The equation of state of the t–J model on the kagome strip

Spin-½ electrons move on an infinite one-dimensional lattice with sites A, B, C, D and E in each cell, and the operators c are projected so that no site is doubly occupied. Each cell's bonds, with the far end's cell offset in brackets, are of three types:
  α (spokes): A–B, A–C, A–D, A–E
  β (edges): B–D, C–E
  γ (edges): D–B(1), E–C(1)
Coordination numbers are 4 for A, and 3 for B, C, D and E.

  H = Σ_bonds [−t T_ij + J(S_i·S_j − (1/4) n_i n_j)],

with T_ij = Σ_σ (c†_iσ c_jσ + h.c.), n_i = n_i↑ + n_i↓ and S_i the spin at i. Here t = −1 and J = 2. Let e(n) be the ground-state energy per site at n electrons per site. What do bounds on it prove about the chemical potential, the charge gap at n = 2/5 and phase separation?

Bounds are rounded outwards (lower ones down, upper ones up), and the lines' intercepts down; a tiny safety margin can shift even round values. Percentages come from the printed numbers.

Lower bounds come from Anderson's argument. In a symmetry-averaged state equivalent terms have equal means, so one cell of H − μ Σ n_i has the same mean as any cluster operator h with the same total coefficient for each type of term. That mean is at least the lowest level of h over all particle numbers. The equivalent sites are B ~ C ~ D ~ E. The coefficients are optimized on the sites D0 A1 B1 D1 B2, and then on A0 B0 C0 D0 E0 A1 B1 C1 D1 E1, there with T_ij and S_i·S_j allowed on further pairs, in 2 s a point. Sites are named by position, so B1 is site B of cell 1. Upper bounds are from matrix-product states of bond dimension up to 56. The gap between the two is given relative to the energy that the upper bound gains over uncorrelated sites, filled at random.

At n = 2/5, with sites numbered from 1 as listed, the coefficients on five sites, at μ = −2.27, round to
  h = 4(T_23 + T_24)/2 + 2 T_34 + 2(T_13 + T_45)/2 + 8(S_2·S_3 + S_2·S_4)/2 + 4 S_3·S_4 + 4(S_1·S_3 + S_4·S_5)/2 − 2(n_2 n_3 + n_2 n_4)/2 − n_3 n_4 − (n_1 n_3 + n_4 n_5)/2 + 2.27 n_2 + 0.7(n_1 + n_5)/2 + 8.38(n_3 + n_4)/2.
With 0, 1, 2, … electrons the lowest levels are about 0.00, −0.09, −0.272, −0.267, 0.16, 2.29. The proved minimum gives e ≥ [−0.2716 − 2.27 × 2]/5 ≥ −0.963.

The table's other lower bounds, including all those on 10 sites, come from separate certificates that are not shown. Unless stated otherwise, what follows uses the better lower bound in each row. Each certificate holds at every density, as a line of slope μ below e(n).
n | lower bound, 5 sites | lower bound, 10 sites | upper bound | uncorrelated sites | gap | the better bound's line
1/10 | −0.241 | −0.228 | −0.218 | −0.008 | 4.8% | −0.001 − 2.275n
1/5 | −0.482 | −0.456 | −0.434 | −0.032 | 5.5% | −0.001 − 2.275n
3/10 | −0.722 | −0.683 | −0.653 | −0.072 | 5.2% | −0.001 − 2.275n
2/5 | −0.963 | −0.908 | −0.862 | −0.128 | 6.3% | −0.03 − 2.197n
1/2 | −1.186 | −1.120 | −1.065 | −0.200 | 6.4% | −0.121 − 1.998n
3/5 | −1.374 | −1.314 | −1.251 | −0.288 | 6.5% | −0.206 − 1.848n
4/5 | −1.694 | −1.585 | −1.519 | −0.512 | 6.6% | −0.637 − 1.185n
Exactly, e(0) = 0.

Since e is convex, its slopes on either side of n lie between those of any chords to a lower and a higher density. The best chords give:
  n = 1/10: μ ≥ (−0.228 − 0)/0.1 ≥ −2.28 and μ ≤ (−0.653 + 0.228)/0.2 ≤ −2.12
  n = 1/5: μ ≥ (−0.456 − 0)/0.2 ≥ −2.28 and μ ≤ (−0.862 + 0.456)/0.2 ≤ −2.03
  n = 3/10: μ ≥ (−0.683 − 0)/0.3 ≥ −2.28 and μ ≤ (−1.065 + 0.683)/0.2 ≤ −1.91
  n = 2/5: μ ≥ (−0.908 − 0)/0.4 ≥ −2.27 and μ ≤ (−1.251 + 0.908)/0.2 ≤ −1.71
  n = 1/2: μ ≥ (−1.120 − 0)/0.5 ≥ −2.24 and μ ≤ (−1.519 + 1.120)/0.3 ≤ −1.33
  n = 3/5: μ ≥ (−1.314 − 0)/0.6 ≥ −2.19 and μ ≤ (−1.519 + 1.314)/0.2 ≤ −1.02
  n = 4/5: μ ≥ (−1.585 + 1.251)/0.2 ≥ −1.67
The charge gap at n = 2/5, the jump of the slope, is at most −1.71 + 2.27 = 0.56. Chords cannot show that it is positive.

If two densities coexist, e is linear between them. That rules out this pair, and any that enclose it:
  2/5 and 4/5: mixed with weights 1/2 and 1/2, they have energy at least −1.247, but e(3/5) ≤ −1.251.

At a given μ the density minimizes e − μn. A line a + sn and a trial value Φ of e − μn then require a + (s − μ)n ≤ Φ.
  At μ = −2.1 the state with n = 3/10 reaches −0.023, so n ≥ (−0.023 + 0.001)/(−2.275 + 2.1) ≥ 0.12 and n ≤ (−0.023 + 0.637)/(−1.185 + 2.1) ≤ 0.68.
  At μ = −1.8 the state with n = 3/5 reaches −0.171, so n ≥ (−0.171 + 0.001)/(−2.275 + 1.8) ≥ 0.35 and n ≤ (−0.171 + 0.637)/(−1.185 + 1.8) ≤ 0.76.
  At μ = −1.6 the state with n = 3/5 reaches −0.291, so n ≥ (−0.291 + 0.030)/(−2.197 + 1.6) ≥ 0.43 and n ≤ (−0.291 + 0.637)/(−1.185 + 1.6) ≤ 0.84.
  At μ = −1.4 the state with n = 3/5 reaches −0.411, so n ≥ (−0.411 + 0.121)/(−1.998 + 1.4) ≥ 0.48.